Bounds from concavity in the t–J model on a chain with triangles, four-rings and five sites per cell at n = 2/5

Spin-½ electrons move on an infinite one-dimensional lattice with sites A, B, C, D and E in each cell, and the operators c are projected so that no site is doubly occupied. Each cell's bonds, with the far end's cell offset in brackets, are of three types:
  α: A–B, A–C, A–D, A–E
  β: B–C, D–E
  γ: B–E(1), C–D(1)
Coordination numbers are 4 for A, and 3 for B, C, D and E.

  H = Σ_bonds [−t T_ij + J(S_i·S_j − (1/4) n_i n_j)],

with T_ij = Σ_σ (c†_iσ c_jσ + h.c.), n_i = n_i↑ + n_i↓ and S_i the spin at i. Here t = 1 and J = 1. There are n = 2/5 electrons per site, or 2 per cell, and e is the ground-state energy per site. What do energy bounds at other values of J prove about w = ⟨∂H/∂J⟩ per site, in any ground state at J = 1?

Bounds on e and w are rounded outwards (lower ones down, upper ones up). Gaps come from the printed numbers.

Here w = 0.8⟨S_i·S_j on α bonds⟩ − 0.2⟨n_i n_j on α bonds⟩ + 0.4⟨S_i·S_j on β bonds⟩ − 0.1⟨n_i n_j on β bonds⟩ + 0.4⟨S_i·S_j on γ bonds⟩ − 0.1⟨n_i n_j on γ bonds⟩, averaged over equivalent terms. The ground state at J = 1 is a trial state at any other J, so e(J) ≤ e(1) + (J − 1)w. A lower bound at a larger J therefore limits w from below, and one at a smaller J from above.

Lower bounds come from Anderson's argument. In a symmetry-averaged state equivalent terms have equal means, so one cell of H − μ Σ n_i has the same mean as any cluster operator h with the same total coefficient for each type of term. That mean is at least the lowest level of h over all particle numbers. The equivalent sites are B ~ C ~ D ~ E. The coefficients are optimized on the sites A0 B0 C0 D1 E1, and then on A0 B0 C0 A1 B1 C1 D1 E1 D2 E2, there with T_ij and S_i·S_j allowed on further pairs, in 7 s a point. Sites are named by position, so B1 is site B of cell 1. Upper bounds are from matrix-product states of bond dimension up to 56. The gap between the two is given relative to the energy that the upper bound gains over uncorrelated sites, filled at random.

At J = 1, with sites numbered from 1 as listed, the coefficients on five sites, at μ = −1.6, round to
  h = −4(T_12 + T_13)/2 − 1.36 T_23 − 0.64 T_45 − 2(T_25 + T_34)/2 + 4(S_1·S_2 + S_1·S_3)/2 + 0.26 S_2·S_3 + 1.74 S_4·S_5 + 2(S_2·S_5 + S_3·S_4)/2 − (n_1 n_2 + n_1 n_3)/2 + 0.76 n_2 n_3 − 1.26 n_4 n_5 − 0.5(n_2 n_5 + n_3 n_4)/2 + 1.6 n_1 + 4.01(n_2 + n_3)/2 + 2.39(n_4 + n_5)/2.
With 0, 1, 2, … electrons the lowest levels are about 0.00, −1.98, −2.437, −2.411, −1.82, 2.69. The proved minimum gives e ≥ [−2.4368 − 1.6 × 2]/5 ≥ −1.128.

At J = 2, the coefficients on five sites, at μ = −2.11, round to
  h = −4(T_12 + T_13)/2 − 0.39 T_23 − 1.61 T_45 − 2(T_25 + T_34)/2 + 8(S_1·S_2 + S_1·S_3)/2 + 1.37 S_2·S_3 + 2.63 S_4·S_5 + 4(S_2·S_5 + S_3·S_4)/2 − 2(n_1 n_2 + n_1 n_3)/2 + 0.34 n_2 n_3 − 1.34 n_4 n_5 − (n_2 n_5 + n_3 n_4)/2 + 2.11 n_1 + 5.36(n_2 + n_3)/2 + 3.08(n_4 + n_5)/2.
The levels are about 0.00, −1.13, −2.229, −1.86, −2.215, 0.74. The proved minimum gives e ≥ [−2.2295 − 2.11 × 2]/5 ≥ −1.290.

The table's other lower bounds, including all those on 10 sites, come from separate certificates that are not shown. Unless stated otherwise, what follows uses the better lower bound in each row.
J | lower bound, 5 sites | lower bound, 10 sites | upper bound | uncorrelated sites | gap
0 | −0.987 | −0.883 | – | – | –
0.25 | −1.014 | −0.914 | – | – | –
0.5 | −1.051 | −0.946 | −0.919 | −0.032 | 3.0%
0.75 | −1.089 | −0.979 | – | – | –
1 | −1.128 | −1.014 | −0.983 | −0.064 | 3.4%
1.5 | −1.208 | −1.086 | – | – | –
2 | −1.290 | −1.162 | −1.124 | −0.128 | 3.8%
3 | −1.461 | −1.324 | – | – | –
4 | −1.644 | −1.499 | – | – | –

The chords from J = 1 are:
  to 0: w ≤ (−0.983 + 0.883) ≤ −0.100
  to 0.25: w ≤ (−0.983 + 0.914)/0.75 ≤ −0.092
  to 0.5: w ≤ (−0.983 + 0.946)/0.5 ≤ −0.074
  to 0.75: w ≤ (−0.983 + 0.979)/0.25 ≤ −0.016
  to 1.5: w ≥ (−1.086 + 0.983)/0.5 ≥ −0.206
  to 2: w ≥ (−1.162 + 0.983) ≥ −0.179
  to 3: w ≥ (−1.324 + 0.983)/2 ≥ −0.171
  to 4: w ≥ (−1.499 + 0.983)/3 ≥ −0.172
So −0.171 ≤ w ≤ −0.100, from J = 3 and 0. The trial state has −0.132 (uncertified). With five sites the range is −0.221 to 0.004. The short chord to 1.5 is not the best, and over so small a step the gap 0.031 amounts to 0.062 in w.

At J = 0.5 the best chords go to 2 and 0: w ≥ (−1.162 + 0.919)/1.5 ≥ −0.162 and w ≤ (−0.919 + 0.883)/0.5 ≤ −0.072, against −0.121 in the trial state.
At J = 2 the best chords go to 4 and 0: w ≥ (−1.499 + 1.124)/2 ≥ −0.188 and w ≤ (−1.124 + 0.883)/2 ≤ −0.120, against −0.151 in the trial state.
These two ranges overlap, so they do not prove that w changes at all. Concavity also fills in the table: e(1.25) is at least the average of −1.014 and −1.086, so at least −1.050, and at most −0.983 + 0.25 × (−0.100) ≤ −1.008.